Free energy of a spin-1 Heisenberg cluster of seven sites

Quantum spins a, b, c, d, e, f, g of size 1 have H = ΣJ S·S′ = 2 (a·g + b·e + d·e + d·f + e·f) + b·c + c·d + c·f + c·g. With ħ and Boltzmann's constant 1, bound F = −T ln Z at T = 2.

Bounds are rounded outwards (lower ones down, upper ones up), and the gaps between them come from the printed numbers.

There are 3⁷ = 2187 states. With X = S(S + 1) = 2, the means mₙ of Hⁿ over them are m₁ = 0, m₂ = ΣJ²XX′/3 = (5×4×2² + 4×2²)/3 = 32 and, with two triangles, cdf and def, m₃ = (2/3)ΣΠ(JX) − ΣJ³XX′/6 = (2/3)(16 + 64) − 176/6 = 24. Exact integer traces give the next ones as 24512/9, 126760/27, 334128, 67453736/81.

Adding angular momenta, 2 a·g ≥ −4, c·(b + d + f + g) ≥ −5, 2 b·e ≥ −4 and 2 (d·e + d·f + e·f) ≥ −6, so H ≥ −19. Parallel spins give the ceiling 14.

Z/2187 is the mean over the spectrum of φ(x) = exp(−(1/2)x), whose derivatives alternate in sign. A Gauss, Radau or Lobatto rule replaces the spectrum by a few weighted nodes with the same first K moments. It fixes none, one or both of those two ends as nodes, and the others are the roots of an orthogonal polynomial. By Hermite's remainder it overestimates Z if it has a node at −19, and otherwise underestimates it.
K = 2: Radau gives (32/393) φ(−19) + (361/393) φ(32/19) ≈ 1088 + 0.4, so F ≥ −29.366.
   Radau gives (49/57) φ(−16/7) + (8/57) φ(14) ≈ 2.6956 + 0.0001, so F ≤ −17.363.
K = 3: Lobatto gives 0.0349246 φ(−19) + 0.8689 φ(−92/117) + 0.09620 φ(14) ≈ 466.58 + 1.29 + 9×10⁻⁵, so F ≥ −27.677.
   Gauss, from the roots of 4x² − 3x − 128, gives 0.5331 φ((3 − 11√17)/8) + 0.4669 φ((3 + 11√17)/8) ≈ 7.524 + 0.023, so F ≤ −19.422.
K = 4: Radau, from the roots of 12357x² − 45211x − 334888, gives 0.01214 φ(−19) + 0.6368 φ(−3.689) + 0.3511 φ(7.347) ≈ 162.2 + 4.0 + 0.009, so F ≥ −25.608.
   Radau, from the roots of 2763x² + 11170x − 58148, gives 0.35034 φ(−7.0344) + 0.60235 φ(2.992) + 0.047310 φ(14) ≈ 11.803 + 0.135 + 4×10⁻⁵, so F ≤ −20.340.
K = 5: Lobatto, from the roots of x² + 1.3526x − 23.161, gives 0.0054821 φ(−19) + 0.4549 φ(−5.536) + 0.50246 φ(4.184) + 0.037170 φ(14) ≈ 73.24 + 7.25 + 0.06 + 3×10⁻⁵, so F ≥ −24.159.
   Gauss, from the roots of 68103x³ − 76308x² − 5739091x + 807384, gives 0.20484 φ(−8.7104) + 0.62002 φ(0.14045) + 0.17514 φ(9.6905) ≈ 15.95 + 0.58 + 0.001, so F ≤ −20.991.
K = 6: Radau, from the roots of x³ − 4.720x² − 71.10x + 109.4, gives 0.002483 φ(−19) + 0.2973 φ(−7.222) + 0.5695 φ(1.443) + 0.1307 φ(10.50) ≈ 33.17 + 11.00 + 0.28 + 0.0007, so F ≥ −22.970.
   Radau, from the roots of x³ + 5.5847x² − 57.164x − 129.26, gives 0.121886 φ(−10.0065) + 0.54723 φ(−2.009) + 0.30563 φ(6.431) + 0.025250 φ(14) ≈ 18.148 + 1.494 + 0.012 + 2×10⁻⁵, so F ≤ −21.337.

Twenty traces took 5 s. Gaps are relative to −T ln 2187 − F, which is 6.27 at the last row's midpoint, and some odd K are skipped.
K | F ≥ | F ≤ | gap
6 | −22.970 | −21.337 | 26%
7 | −22.228 | −21.511 | 11%
8 | −21.881 | −21.600 | 4.5%
9 | −21.727 | −21.633 | 1.5%
10 | −21.677 | −21.647 | 0.48%
12 | −21.6554 | −21.6530 | 0.038%
14 | −21.65370 | −21.65355 | 0.0024%
16 | −21.6535953 | −21.6535889 | 0.00010%
17 | −21.6535914 | −21.6535901 | 2.1×10⁻⁵%
For the lower bound at K = 6, the bond-by-bond floor −28 gives −26.623, and the floor −15.41 from a certified diagonalization gives −22.183.

The susceptibility has χT = tr M²e^(−H/T)/Z, with M = ΣSᶻ. The same rules bound that trace, on the spectrum weighted by M², and it is divided by the opposite bound on Z. The mean of M² over all states is ΣX/3 = 14/3, that of M²H is (2/9)ΣJXX′ = 112/9, and higher powers of H give 4960/27, 34736/27, 1516112/81, 43735984/243. With K = 12:
T | F ≥ | F ≤ | χT ≥ | χT ≤
8 | −63.438 | −63.437 | 3.371 | 3.372
4 | −34.371 | −34.370 | 2.509 | 2.510
2 | −21.656 | −21.653 | 1.538 | 1.543
1 | −17.38 | −17.02 | 0.56 | 1.39
1/2 | −17.80 | −15.37 | 0.002 | no useful bound